Ground-state energy of soft matter on a line with the flat-topped repulsion exp(−r⁵)

Identical classical particles lie on a line at mean density 1, with the pair energy v(r) = exp(−r⁵). They may coincide. Bound e₀, the infimum of the energy per particle e over all periodic configurations, with any cell and any number of particles in it.

Bounds are rounded outwards (lower ones down, upper ones up) after allowing for numerical error, which can move even a round value. Unless stated otherwise, gaps come from the printed bounds.

Poisson summation gives, for any smooth and rapidly falling radial h,
e = [ĥ(0) − h(0)]/2 + ½ Σ n (v − h)(r) + ½ Σ m ĥ(k),
where n is the mean number of partners at distance r, m ≥ 0 is the Bragg intensity at |k| > 0 (1 for each reciprocal vector of a lattice), and transforms use exp(−2πik·x). The first term is Cohn and Kumar's bound if h ≤ v and ĥ ≥ 0. Numerically v̂(0) = 1.836, and v̂ dips to −0.24 at k = 0.74, so h = v isn't allowed. The evenly spaced crystal has its first Bragg shell at 1.000, and putting that at the dip would take (1.000/0.74) = 1.4 particles per site.

The best trial crystal from a wider scan, and four of its rivals, with each pair on a site costing v(0) = 1. Both v and e use the unrounded r, and e covers all shells, with the tail bounded.
crystal | per site | first three r (n) on other sites | v(r) | e, at most
trimerized (gaps 9:9:2) | 1 | 0.3 (0.67), 1.35 (1.33), 1.65 (1.33) | 0.998, 0.0113, 4.88×10⁻⁶ | 0.3401
evenly spaced | 1 | 1 (2), 2 (2), 3 (2) | 0.368, <10⁻¹², <10⁻¹² | 0.368
evenly spaced | 2 | 2 (4), 4 (4), 6 (4) | <10⁻¹², <10⁻¹², <10⁻¹² | 0.501
evenly spaced | 3 | 3 (6), 6 (6), 9 (6) | <10⁻¹², <10⁻¹², <10⁻¹² | 1.001
evenly spaced | 4 | 4 (8), 8 (8), 12 (8) | <10⁻¹², <10⁻¹², <10⁻¹² | 1.51
Thick alternating slabs of two crystals do better: evenly spaced with 2 per site (volume 0.67 per particle, e ≤ 0.5266) and evenly spaced with 1 per site (volume 1.2 per particle, e ≤ 0.0831). The lever rule gives them 20/53 and 33/53 of the particles, so e₀ ≤ 0.2505.

A certificate of degree 3. With x = 0.6πr² and y = πk²/0.6, the transform takes x, x², x³ times e⁻ˣ to 0.5 − y, 0.75 − 3y + y², 1.875 − 11.25y + 7.5y² − y³ times 0.6^(−1/2) e⁻ʸ. So
h = (0.999 + 0.131x + 0.214x² − 0.0934x³) e⁻ˣ has
ĥ = 0.6^(−1/2) (1.049875 + 0.27775y − 0.4865y² + 0.0934y³) e⁻ʸ.
Interval arithmetic proves h ≤ v and ĥ ≥ 0. It's nearly tight at r = 0 (v = 1.000, h = 0.9990), r = 1.28 (v = 0.03219, h = 0.03161) and k = 0.78 (ĥ = 0.00091). With ĥ(0) = 1.3554 it gives e₀ ≥ 0.178.

Higher degrees, verified in the same way, with the best of five widths. Gaps are relative to the upper bound. The shells (uncertified) are the first with a weight over 0.001 in the relaxed optimum, the cheapest n, m ≥ 0 that obey Poisson's formula to that degree. No configuration need have them.
degree | x/πr² | r (n) | k (m) | lower bound | gap | seconds (for that width)
3 | 0.6 | 0 (0.28), 1.285 (2.59) | 0.782 (2.02) | 0.1799 | 28% | 0.04
7 | 0.6 | 0 (0.28), 1.284 (2.57), 2.569 (2.57) | 0.779 (2), 1.556 (2) | 0.1811 | 28% | 0.06
Degrees 15, 27 and 41 gave no better verified bound. So 0.1811 ≤ e₀ ≤ 0.2505.

The gap, from unrounded values, shell by shell in the best trial state (within a slab, m is multiplied by its density):
crystal, per site | shell | n or m | share of gap
evenly spaced, 2 | r = 0 | 1 | under 0.1%
evenly spaced, 2 | r = 1.34 | 4 | 3.8%
evenly spaced, 2 | k = 0.746 | 2.99 | 1.6%
evenly spaced, 2 | k = 1.493 | 2.99 | under 0.1%
evenly spaced, 1 | r = 1.2 | 2 | 11.0%
evenly spaced, 1 | r = 2.4 | 2 | 0.2%
evenly spaced, 1 | k = 0.833 | 1.67 | 2.7%
evenly spaced, 1 | k = 1.667 | 1.67 | under 0.1%
The density difference between the slabs, which is intensity near k = 0, supplies 80.7%. Farther shells supply under 0.1%.

The last h also proves e₀ ≥ 0.6811ρ − 0.5 at every density ρ. If no two particles are closer than r₀, h ≤ v is only needed beyond it, and degree 41 gives e ≥ 0.2009 for r₀ = 0.2, e ≥ 0.2196 for r₀ = 0.3 and e ≥ 0.2534 for r₀ = 0.5. So no configuration that keeps all particles 0.5 apart can reach e₀.

The relaxed optimum ignores that particles are indivisible. Its shells, unrounded, give the count X in a random interval of length 1.3 the variance 0.02, but an integer with that mean has at least 0.21. Averaging (X − 1)(X − 2) ≥ 0 gives Yamada's condition Σ n γ(r) ≥ 0.6, where γ is the overlap of two such windows, which ends at r = 1.3. So h + λγ ≤ v adds 0.3λ to the bound. With λ ≈ 0.72 and a new h of degree 7, 0.2325 ≤ e₀ ≤ 0.2505, which closes 74% of the gap. The first shells move to r (n) = 0 (0.45), 1.217 (0.16), 1.473 (2.77), 3.385 (84.9).